Using the spin of an open shell in a 2-RDM bound: 9 electrons in 6 orbitals of the radical S[AsH]

The radical AsH₂S (SMILES S[AsH]). Bond lengths in Å: S–As 2.19. We keep 9 electrons in 6 localized ROHF/def2-SVP orbitals of the doublet, and freeze the other 42. Filled in the mean field: 1 = sp(S), 2 = σ(S–As), 3 = sp(As), 4 = p(S). Half filled: 5 = p(As). Empty: 6 = σ*(S–As).

H = Σ h_pq E_pq + ½ Σ (pq|rs)(E_pq E_rs − δ_qr E_ps), where E_pq = a_p†a_q + b_p†b_q, and a and b annihilate up and down electrons. Our bounds are for this finite model, defined by these rounded integrals, with h_pq = h_qp, (pq|rs) = (qp|rs) = (rs|pq) and all others zero. Repulsion integrals under 5 were replaced by their mean field. All energies are in millihartree.
h11 = −3301, h22 = −3507, h33 = −2772, h44 = −3027, h55 = −2480, h66 = −2660, h12 = −248, h13 = 57, h16 = −135, h23 = −184, h26 = −200, h36 = 244, h45 = 80
(11|11) = 572, (11|22) = 362, (11|33) = 180, (11|44) = 428, (11|55) = 218, (11|66) = 315, (22|22) = 533, (22|33) = 297, (22|44) = 390, (22|55) = 304, (22|66) = 399, (33|33) = 482, (33|44) = 214, (33|55) = 372, (33|66) = 329, (44|44) = 434, (44|55) = 247, (44|66) = 318, (55|55) = 365, (55|66) = 307, (66|66) = 359
(12|12) = 24, (14|14) = 69, (15|15) = 10, (16|16) = 34, (23|23) = 17, (24|24) = 36, (25|25) = 9, (26|26) = 86, (34|34) = 5, (35|35) = 69, (36|36) = 47, (45|45) = 35, (46|46) = 14, (56|56) = 17
(11|12) = 7, (11|16) = −27, (11|26) = 101, (11|36) = −37, (11|45) = −74, (22|12) = 41, (22|13) = −14, (22|16) = 44, (22|23) = 32, (22|26) = 44, (22|36) = −58, (22|45) = −10, (33|16) = 31, (33|26) = −73, (33|36) = 13, (33|45) = 50, (44|12) = 24, (44|13) = −6, (44|16) = 9, (44|23) = 12, (44|26) = 76, (44|36) = −40, (44|45) = −57, (55|12) = 7, (55|16) = 24, (55|23) = 11, (55|26) = −45, (55|36) = −8, (55|45) = 40, (66|12) = 17, (66|13) = −6, (66|16) = 25, (66|23) = 15, (66|26) = 5, (66|36) = −23
(12|16) = 24, (12|26) = 15, (13|16) = −5, (13|36) = 7, (14|15) = −26, (14|24) = 25, (14|35) = 5, (14|46) = 10, (15|24) = −8, (16|26) = −5, (16|45) = 10, (23|26) = −10, (23|36) = −25, (24|25) = 5, (24|35) = 14, (24|46) = 13, (24|56) = −14, (25|35) = 7, (25|46) = −6, (25|56) = −10, (26|36) = −7, (26|45) = −41, (34|35) = 17, (35|46) = −5, (35|56) = −9

How cheaply can we narrow the window on the energy E of the lowest doublet, and how much comes from its spin alone? The variational 2-RDM (two-electron reduced density matrix) lower bound, or bootstrap, is a semidefinite program. Its unknowns are the one- and two-body moments (expectation values), and it minimizes ⟨H⟩ under conditions that the true state meets. The moments that it finds, the minimizer, need not be those of any state. They can be taken real, and averaged over spin rotations and the changes of orbitals' signs that leave H unchanged. For an open shell, averaging over rotations makes the program smaller but the bound weaker. We start with the sum rules ⟨N⟩ = 9, ⟨E_pq N⟩ = 9⟨E_pq⟩ and ⟨S²⟩ = ¾, and with ⟨O†O⟩ ≥ 0 for every O that removes two electrons (the P condition), adds two (Q) or moves one (G). Our plan from the start is to take the state with Sz = S in place of the average over rotations. In the first step we compare that with some cheap conditions, and then we set a target for the gap. At each later step we try further conditions, going on to larger ones, up to a limit, if none gains much. We shortlist them by their results, and from that list keep the cheapest that meets the target, or else the cheapest that gains at least half as much as the best.

For orbital 1, say, α1 = a1†a1, β1 = b1†b1, α1′ = 1 − α1, n1 = E11, m1 = 2 − n1, q1 = n1 − 1, S1 is its spin, and s1 and d1 project on single and double occupation. A configuration lists the number of electrons in each orbital. The upper bound comes from a trial state, here the lowest doublet eigenvector, at −16347.662. Its main configurations, with their weights rounded down, are 222210 97.8%, 202212 0.64%, 212121 0.54%, 222120 0.27%, 220212 0.17%, 211212 0.08%. Numbers are computed in floating point unless they are called proved. Proved bounds are rounded outwards. Unproved energies and gains can be off by 1 in their last digit, as we round them so that they add up. Working uses the printed numbers, an expectation value given without working uses the unrounded moments, and a 0 may be a small number rounded.

Step 1. P, Q and G give −16348.821, which leaves a gap of 1.159. We show a few of the moments, rounded, in units of 10⁻⁵. We mostly pick ones that differ a lot from the trial state's, or that a test below depends on.
moment | meaning | trial state | minimizer
d6 | σ*(S–As) doubly occupied | 1113 | 1389
q5n6 | excess electrons in p(As) times electrons in σ*(S–As) | 709 | 895
S2·S5 | spin correlation of σ(S–As) and p(As) | −39 | 91
S5·S6 | spin correlation of p(As) and σ*(S–As) | −20 | −101
E62 | an electron from σ(S–As) to σ*(S–As) | −7 | −123
E63² | a pair from sp(As) to σ*(S–As) | −8327 | −9732
E65² | a pair from p(As) to σ*(S–As) | −26 | −846
Against the trial state, the minimizer changes the terms of H that move no electrons by +1.48. Among the others, it saves most on moving an electron from σ(S–As) to σ*(S–As) (−0.72), then a pair from sp(As) to σ*(S–As) (−0.66), then a pair from σ(S–As) to σ*(S–As) (−0.40).

In this step we search separately for inequalities that involve the total spin, and reserve up to two numbered tests for them, even if other kinds of test promise more. To find the other numbered tests, we scan thousands of simple inequalities and equations at the minimizer, and pick a few that it breaks, favouring short ones with a large estimated gain. For contrast, we sometimes add one that it meets.

(1) Let T = S1 + S6, the spin of sp(S) and σ*(S–As), and R = S − T. They must couple to spin ½, so T·S = ½(S² + T² − R²) is 0 if T² = 0, and otherwise has these ranges: T² = ¾, −¼ to ¾; T² = 2, −½ to 1. So T² + 3 T·S ≥ 0.
⟨T²⟩ = ⟨¾ s1 + ¾ s6 + 2 S1·S6⟩ = ¾(210) + ¾(458) + 2(−60) = 381
⟨T·R⟩ = ⟨S1·S2 + S1·S3 + S1·S4 + S1·S5 + S2·S6 + S3·S6 + S4·S6 + S5·S6⟩ = −69 + 2 + (−14) + (−4) + (−346) + (−28) + 93 + (−101) = −467
With T·S = T² + T·R, ⟨T² + 3 T·S⟩ = ⟨4 T² + 3 T·R⟩ = 4(381) + 3(−467) = 123, so it holds. The trial state gives 972.

(2) An orbital that is empty or doubly occupied acts as a spin ½ (Anderson's pseudospin), which adding a pair flips. W = ¼[(n5 − 1)(n6 − 1) − (E56² + E65²)] is a product of the pseudospins of p(As) and σ*(S–As). It is ¼ or −¾ if neither is singly occupied, and otherwise 0. So W ≤ ¼(1 − s5).
⟨¼(1 − s5) − W⟩ = ⟨¼ + ¼ q5 − ¼ s5 − ¼ q5n6 + ½ E65²⟩ = 25000 + ¼(1108) − ¼(98886) − ¼(895) + ½(−846) ≈ −91, which is impossible. The trial state gives 291.

(3) X = α1′ + α2′ + β6 − α6 takes integer values, so X(X − 1) ≥ 0.
⟨½X(X − 1)⟩ = ⟨α6 + α1′α2′ − α1′α6 + α1′β6 − α2′α6 + α2′β6 − α6β6⟩ = 1618 + 1 − 177 + 136 − 1115 + 884 − 1389 = −42, which is impossible. The trial state gives 85.

Erdahl's T2 condition is ⟨O†O + OO†⟩ ≥ 0 for any sum O of products of a creator followed by two annihilators. The three-body terms cancel. Braces limit O to some orbitals. Three sets in braces give the orbitals for each of O's three factors. Doublet or quartet limits O to that spin. We can ask that a few orbitals have a positive reduced density matrix, with only the electron numbers and spins that the other orbitals can complete. Its higher moments are new unknowns, shared with any other condition on those orbitals.
A condition's cost is its number of Lagrange multipliers: one for an equation or inequality, and r(r + 1)/2 for each spin block with r rows, which makes 2034 for P, Q and G. Its least eigenvalue is that of its matrix at the current minimizer, in the moments' units, with a row for each distinct product of operators. Its gain is the rise in the bound when we add it and solve again. A density matrix has a row for each allowed state. Higher moments are chosen to make the least eigenvalue as large as possible, even where kept conditions share them.
Instead of averaging over rotations, we can take the member |ψ⟩ of the multiplet with Sz = S. Its up and down moments are then separate unknowns, the sum rules say that N↑ − 5, N↓ − 4 and S₊ = Σ a_p†b_p annihilate it, and each block has one change in Sz instead of one spin.
To search for good orbitals for a type of condition, we estimate the gains of many choices, solve with up to three of the most promising, and list the best. Other candidates may just take the orbitals of a numbered test. In all we solve with 13 conditions, and list 8.
condition | cost | least eigenvalue | gain
(1) alone | 1 | – | 0.000
density matrix of {5,6} | 14 | −80 | 0.079
density matrix of {1,2,6} | 70 | −5.1 | 0.020
quartet T2 on {2,3,6}†{2,4,5}{3,4,5} | 171 | −45 | 0.084
density matrix of {2,3,5,6} | 297 | −45 | 0.869
doublet T2 on {2,3,6}†{5,6}{1,2,3,5} | 1035 | −382 | 0.341
quartet T2 on {2,3,4,5,6} | 1275 | −169 | 0.376
P, Q and G for Sz = S | 5772 | – | 0.965
Taking Sz = S gains most in this table, but we put a low cap on the others' cost. Adding all of T1 instead, as defined below, would gain 0.221 at a cost of 2695. As planned, we take Sz = S from now on, and the gap falls to 0.194. We set a target of 0.03.

Step 2.
moment | meaning | trial state | minimizer
m3q5 | holes in sp(As) times excess electrons in p(As) | 58 | 210
q5n6 | excess electrons in p(As) times electrons in σ*(S–As) | 709 | 899
α4 − β4 | spin density of p(S) | 943 | 1011
α5 − β5 | spin density of p(As) | 98920 | 98797
E63² | a pair from sp(As) to σ*(S–As) | −8327 | −8817

The negative eigenvalues of the whole T2 matrix, over spin orbitals, add up to −3660 in those units, with most weight on products of the orbitals 2†35 (6%), 6†35 (5%), 3†24 (5%) and 3†26 (4%).

(4) In a doublet, the spins of σ(S–As) and σ*(S–As) are correlated equally along every axis, since 3 S2z S6z − S2·S6 has spin 2, which can't couple ½ to ½.
⟨3 S2z S6z − S2·S6⟩ = ⟨−½ α2′α6 + ½ β2′α6 + ½ α2′β6 + a2†b6†b2a6 − ½ β2′β6⟩ = −½(1085) + ½(822) + ½(748) + 252 − ½(1021) = −16, which is impossible.

(5) X = β2′ + α5 − β6 takes integer values, so X(X − 1) ≥ 0.
⟨½X(X − 1)⟩ = ⟨β6 + β2′α5 − β2′β6 − α5β6⟩ = 1422 + 1000 − 1021 − 1420 = −19, which is impossible. The trial state gives 8.9. Mixing in 19/27.9 ≈ 68% of the trial state would repair it, so alone it can close at most that much of the gap.

T2′ extends T2 by letting each of its two squares add its own single annihilators, on any of the same orbitals, to O. Spin-resolved P, Q and G count only the part of O|ψ⟩ whose spin equals its Sz = M ≥ 0. With O′ = [S₊, O] and O″ = [S₊, O′], its squared norm is ⟨O†O⟩ − ⟨O′†O′⟩/(2M + 2) + ⟨O″†O″⟩/(2(2M + 2)(2M + 3)). The quadrupole sum rules say that all two-body operators of spin 2 have zero expectation in a doublet. A triangle inequality says that the probabilities of an occupation pattern on three spin orbitals and of its opposite have a nonnegative sum.
We solve with 15 conditions, and list 11.
condition | cost | least eigenvalue | gain
(5) alone | 1 | – | 0.020
(5) for every choice of orbitals | 60 | – | 0.020
density matrix of {2,3,6} | 100 | – | 0.050
T2 on {4,5} | 116 | −3.5 | 0.001
quadrupole sum rules | 120 | – | 0.088
T2′ on {4,5} | 216 | −3.5 | 0.001
spin-resolved P | 786 | 17 | 0.000
spin-resolved Q | 786 | 0 | 0.000
T2 on {2,4,5}†{6}{1,2,4} | 846 | −33 | 0.045
all triangle inequalities | 880 | −19 | 0.020
spin-resolved G | 3294 | −35 | 0.065
We keep the density matrix of {2,3,6}, and the gap falls to 0.144.

Step 3.
moment | meaning | trial state | minimizer
m3m4 | holes in sp(As) times holes in p(S) | 58 | 150
m3q5 | holes in sp(As) times excess electrons in p(As) | 58 | 165
α4 − β4 | spin density of p(S) | 943 | 1007
α5 − β5 | spin density of p(As) | 98920 | 98828
E62E54 | electrons from σ(S–As) to σ*(S–As) and from p(S) to p(As) | 10168 | 10379

T1 is like T2, but for products of three annihilators. The negative eigenvalues of T1 add up to −153, led by 466 (34%), 246 (18%), 266 (10%) and 335 (6%). Those of T2 add up to −2621, led by 2†35 (6%), 3†24 (5%), 6†35 (4%) and 3†46 (3%).

(6) In a doublet, the spins of σ(S–As) and sp(As) are correlated equally along every axis, since S2·S3 − 3 S2z S3z has spin 2, which can't couple ½ to ½.
⟨S2·S3 − 3 S2z S3z⟩ = ⟨−½ α2′α3′ + ½ β2′α3′ + ½ α2′β3′ − a2†b3†b2a3 − ½ β2′β3′⟩ = −½(0) + ½(46) + ½(46) − 46 − ½(16) = −8, which is impossible.

We solve with 14 conditions, and list 10.
condition | cost | least eigenvalue | gain
T2 on {4,5} | 116 | −3.4 | 0.000
quadrupole sum rules | 120 | – | 0.046
T2′ on {4,5} | 216 | −3.4 | 0.000
T2′ on {4,5}†{2}{6} | 216 | −10 | 0.006
density matrices of all pairs | 315 | – | 0.002
T1 on {5}{2,4,6}{1,2,4,5,6} | 642 | −4.4 | 0.000
spin-resolved P | 786 | 16 | 0.000
spin-resolved Q | 786 | 0 | 0.000
T2 on {2,3,4,6}†{4}{4,5,6} | 884 | −25 | 0.018
spin-resolved G | 3294 | −23 | 0.042
We keep the quadrupole sum rules, and the gap falls to 0.098.

Step 4.
moment | meaning | trial state | minimizer
s5 | p(As) singly occupied | 99035 | 98974
m3q5 | holes in sp(As) times excess electrons in p(As) | 58 | 115
α4 − β4 | spin density of p(S) | 943 | 996
α5 − β5 | spin density of p(As) | 98920 | 98856
E62E54 | electrons from σ(S–As) to σ*(S–As) and from p(S) to p(As) | 10168 | 10366
Against the trial state, the minimizer changes the terms of H that move no electrons by +0.358. Among the others, it saves most on moving two electrons from σ(S–As) and p(S) to p(As) and σ*(S–As) (−0.159), then a pair from σ(S–As) to σ*(S–As) (−0.130), then a pair from sp(As) to σ*(S–As) (−0.105).

The negative eigenvalues of T1 add up to −68, led by 466 (44%), 246 (22%), 356 (7%) and 335 (6%). Those of T2 add up to −1145, led by 2†35 (7%), 3†24 (7%), 3†46 (4%) and 6†35 (4%).

We solve with 25 conditions, and list 12. From a long list like this one we also drop some at random, but never the best of all.
condition | cost | least eigenvalue | gain
density matrix of {4,5,6} | 100 | – | 0.001
T2′ on {1,2} | 216 | 1.9 | 0.000
spin-resolved Q | 786 | 0 | 0.000
spin-resolved P | 786 | 16 | 0.000
T2′ on {2,3,6}†{3}{4,5} | 854 | −3.3 | 0.001
T2 on {2,3}†{4,5}{2,3,6} | 1488 | −17 | 0.013
T2′ on {4,5,6} | 1896 | −1.3 | 0.001
T1 on {2,3,4,5,6} | 2660 | −0.77 | 0.000
spin-resolved G | 3294 | −3.1 | 0.011
T2 on {2,3,6}†{2,3,4}{2,3,5} | 4002 | −16 | 0.016
all of T1 | 8610 | −42 | 0.060
T2′ on {1,2,3,6}†{4,5}{1,2,3,6} | 12828 | −43 | 0.098
We keep T2′ on {1,2,3,6}†{4,5}{1,2,3,6}, and the gap falls to 0.000.

That meets the target. All three spin-resolved conditions and the quadrupole sum rules, in place of our additions, would leave 0.098. Leaving out each addition in turn would lose 0.000, 0.000 and 0.098. So the quadrupole sum rules, the costliest that the target can spare, could now be dropped, which would save 120 and leave a gap of 0.000. For comparison, P, Q and G for Sz = S would leave 0.062 with all of T1 at a cost of 8610, or 0.000 with all of T2′ at a cost of 109632.

For the conditions that we kept, the Lagrange multipliers write H as a constant plus terms with nonnegative expectation values (a sum-of-squares certificate, too long to print). Rounding them and the trial state, checking in exact arithmetic and rounding the result outwards proves −16347.662 ≤ E ≤ −16347.661.